Choosing moments to bound the energy of the cation of 4-vinylpyridine in the Hubbard model

The neutral parent is C₇H₇N, with the SMILES C=Cc1ccncc1. Its eight heavy atoms, numbered in that order, have one π orbital each, and the eight bonds are 1–2–…–8 and 3–8. The Hamiltonian is H = −t Σ hᵢⱼ + Σ εᵢnᵢ + U Σ nᵢ↑nᵢ↓, where hᵢⱼ = Σσ (c†ᵢσ cⱼσ + h.c.) hops along a bond. Here t = 1 and U = 2, so energies are in units of t. The site energy εᵢ is −0.5 on nitrogen 6, and 0 elsewhere.

E₀ is the lowest energy of this finite lattice model with seven π electrons. Which of 10 families of constraints raise a lower bound on it most?

Bounds are rounded outwards (lower ones down, upper ones up). Unless stated otherwise, gaps and percentages come from the printed numbers.

The Hückel levels are −2.202, −1.553, −1, −0.734, 0.581, 1, 1.307 and 2.100, so seven free electrons leave an open shell, with one in the orbital at −0.734, at a total of −10.24. With the interaction, the best determinant found gives E₀ ≤ −7.28131, and a Lanczos vector of spin 1/2 over 3920 determinants gives E₀ ≤ −7.72393. Their difference, 0.44262, serves as the correlation energy.

A ground state chosen with total Sᶻ = ½ makes the matrix ⟨A†B⟩ positive semidefinite for A, B in any list of operators, and has ⟨A†(Σnᵢ − 7)⟩ = ⟨A†(Sᶻ − ½)⟩ = 0, so the least ⟨H⟩ under these conditions is a lower bound. The first list has 1, cᵢσ, nᵢ, nᵢ↑nᵢ↓, cᵢ↑cᵢ↓, the spins Sᵢ and their adjoints. Averaging over the symmetry (4↔8, 5↔7) leaves 246 unknown moments, and the bound is −10.23589. No state has the optimal moments found. They make atom 6 empty, single and double with probabilities p₀ = 0.000, p₁ = 1.000 and p₂ = 0.000, for which Cauchy–Schwarz limits √(⟨h₅₆⟩² + ⟨h₆₇⟩²) to √(8p₁)(√p₀ + √p₂) = 0.00, yet they have √(1.252² + 1.252²) = 1.77.

At atom 3 the equations of motion are
  [c₃↑, H] = −c₂↑ − c₄↑ − c₈↑ + 2n₃↓c₃↑,
  [n₃↓c₃↑, H] = 2n₃↓c₃↑ − (n₃↓c₂↑ − S⁻₃c₂↓ + c†₂↓c₃↑c₃↓) − (n₃↓c₄↑ − S⁻₃c₄↓ + c†₄↓c₃↑c₃↓) − (n₃↓c₈↑ − S⁻₃c₈↓ + c†₈↓c₃↑c₃↓).
They suggest some of these 10 candidates, each taken together with adjoints, spin-rotated images and i ↔ j:
- Hubbard operators: nᵢ↓cᵢ↑ on the 8 atoms
- bond hops: c†ᵢσ cⱼσ′ on the 8 bonds
- spin-dressed electrons: Sᶻᵢcⱼ↑ + S⁻ᵢcⱼ↓ on the 8 bonds
- charge-dressed electrons: nᵢcⱼ↑ on the 8 bonds
- spin-3/2 operators: S⁺ᵢcⱼ↓ on the 8 bonds
- electron triples: cᵢ↑cᵢ↓cⱼ↑ on the 8 bonds
- distant pair dressings: c†ₖ↓cᵢ↑cᵢ↓ on the 9 pairs i, k two bonds apart
- distant hops: c†ᵢσ cₖσ′ on the 9 pairs i, k two bonds apart
- two-site density matrices: ρ ⪰ 0 on the 8 bonds
- three-site density matrices: ρ ⪰ 0 on the 9 connected triples

Each round tries every candidate left. The table gives the share of the remaining gap that it closes, and the best is kept. A row ends when its family is kept. We stop after six rounds. Figures for sets whose bounds aren't printed use unrounded values.

candidate | round 1 | round 2 | round 3 | round 4 | round 5 | round 6
Hubbard operators | 83%
bond hops | 78% | 17% | 3% | 5% | 0.4% | 0.2%
spin-dressed electrons | <0.1% | 61%
charge-dressed electrons | 41% | 26% | 18% | 20%
spin-3/2 operators | <0.1% | 7% | 19% | 13% | 12% | 13%
electron triples | 0% | 0% | <0.1% | 0.2% | 0.1% | 0.1%
distant pair dressings | 1% | 5% | 9% | 11% | 16%
distant hops | 0.4% | 0% | 0.3% | 0% | 0% | <0.1%
two-site density matrices | 36% | 17% | 4% | 0% | 0% | 0%
three-site density matrices | 74% | 43% | 26%

round | added | moments | largest block | seconds for the kept set | E₀ ≥ | gap/correlation energy
1 | Hubbard operators | 350 | 17 | 0.1 | −8.15579 | 98%
2 | spin-dressed electrons | 686 | 22 | 0.5 | −7.89402 | 38%
3 | three-site density matrices | 1408 | 22 | 4.1 | −7.85062 | 29%
4 | charge-dressed electrons | 1766 | 32 | 6.6 | −7.82591 | 23%
5 | distant pair dressings | 2414 | 42 | 12 | −7.81007 | 19%
6 | spin-3/2 operators | 3143 | 52 | 27 | −7.79920 | 17%

The spin-dressed electrons work together with the Hubbard operators: they raise the bound by under 0.001 in round 1, but by 0.26177 in round 2. Once the Hubbard operators are in, the gain from bond hops falls from 1.966 to 0.071. Leaving one family out of the final set multiplies its gap by 2.8 (Hubbard operators), 2.00 (spin-dressed electrons), 1.28 (three-site density matrices), 1.31 (charge-dressed electrons), 1.19 (distant pair dressings) and 1.14 (spin-3/2 operators).

Here are some uncertified moments of the optima found, beside the symmetry-averaged trial state's. Spin correlations are left out where the energy needn't fix them yet.

moment | round 1 | round 2 | round 6 | trial state
⟨n₁⟩ | 0.823 | 0.798 | 0.771 | 0.749
⟨n₂⟩ | 0.837 | 0.824 | 0.802 | 0.788
⟨n₃⟩ | 0.870 | 0.861 | 0.861 | 0.854
⟨n₄⟩ | 0.866 | 0.874 | 0.883 | 0.889
⟨n₅⟩ | 0.870 | 0.892 | 0.904 | 0.921
⟨n₁↑n₁↓⟩ | 0.043 | 0.056 | 0.052 | 0.047
⟨n₂↑n₂↓⟩ | 0.087 | 0.105 | 0.105 | 0.104
⟨n₃↑n₃↓⟩ | 0.107 | 0.122 | 0.132 | 0.136
⟨n₄↑n₄↓⟩ | 0.080 | 0.103 | 0.115 | 0.129
⟨n₅↑n₅↓⟩ | 0.092 | 0.118 | 0.131 | 0.146
⟨h₁₂⟩ | 1.367 | 1.314 | 1.271 | 1.264
⟨h₂₃⟩ | 0.967 | 1.052 | 1.051 | 1.071
⟨h₃₄⟩ | 1.013 | 0.969 | 0.976 | 0.951
⟨h₄₅⟩ | 1.193 | 1.256 | 1.283 | 1.337
⟨h₅₆⟩ | 1.180 | 1.172 | 1.174 | 1.171
⟨S₁·S₂⟩ | – | −0.255 | −0.227 | −0.214
⟨S₂·S₃⟩ | – | −0.162 | −0.143 | −0.141
⟨S₃·S₄⟩ | – | −0.148 | −0.133 | −0.113
⟨S₄·S₅⟩ | – | −0.264 | −0.258 | −0.266

The mean occupations per one-electron orbital, each rounded on its own, are:

level | round 1 | round 2 | round 6 | trial state
−2.202 | 1.961 | 1.971 | 1.965 | 1.958
−1.553 | 1.889 | 1.909 | 1.920 | 1.934
−1.000 | 1.638 | 1.773 | 1.840 | 1.926
−0.734 | 1.262 | 1.113 | 1.056 | 0.988
0.581 | 0.137 | 0.095 | 0.080 | 0.058
1.000 | 0.069 | 0.062 | 0.063 | 0.062
1.307 | 0.041 | 0.044 | 0.044 | 0.042
2.100 | 0.004 | 0.032 | 0.033 | 0.032

With the multipliers checked in interval arithmetic, the families kept give −7.79920 ≤ E₀ ≤ −7.72393. For other values of U, here is the bracket with the first list and Hubbard operators, and the share of it that one more family closes.

U | 1 | 4 | 8 | 16
E₀ ≤ | −8.858 | −6.139 | −4.637 | −3.654
E₀ ≥ | −9.005 | −7.039 | −5.913 | −5.091
bond hops | 17% | 10% | 3% | 1%
spin-dressed electrons | 64% | 54% | 53% | 55%
charge-dressed electrons | 34% | 21% | 24% | 36%
spin-3/2 operators | 11% | 4% | 2% | 1%
electron triples | 0% | 0% | 0% | 0%
distant pair dressings | 10% | 4% | 4% | 3%
distant hops | 0% | 0% | 0% | 0%
two-site density matrices | 17% | 19% | 35% | 59%
three-site density matrices | 42% | 49% | 65% | 80%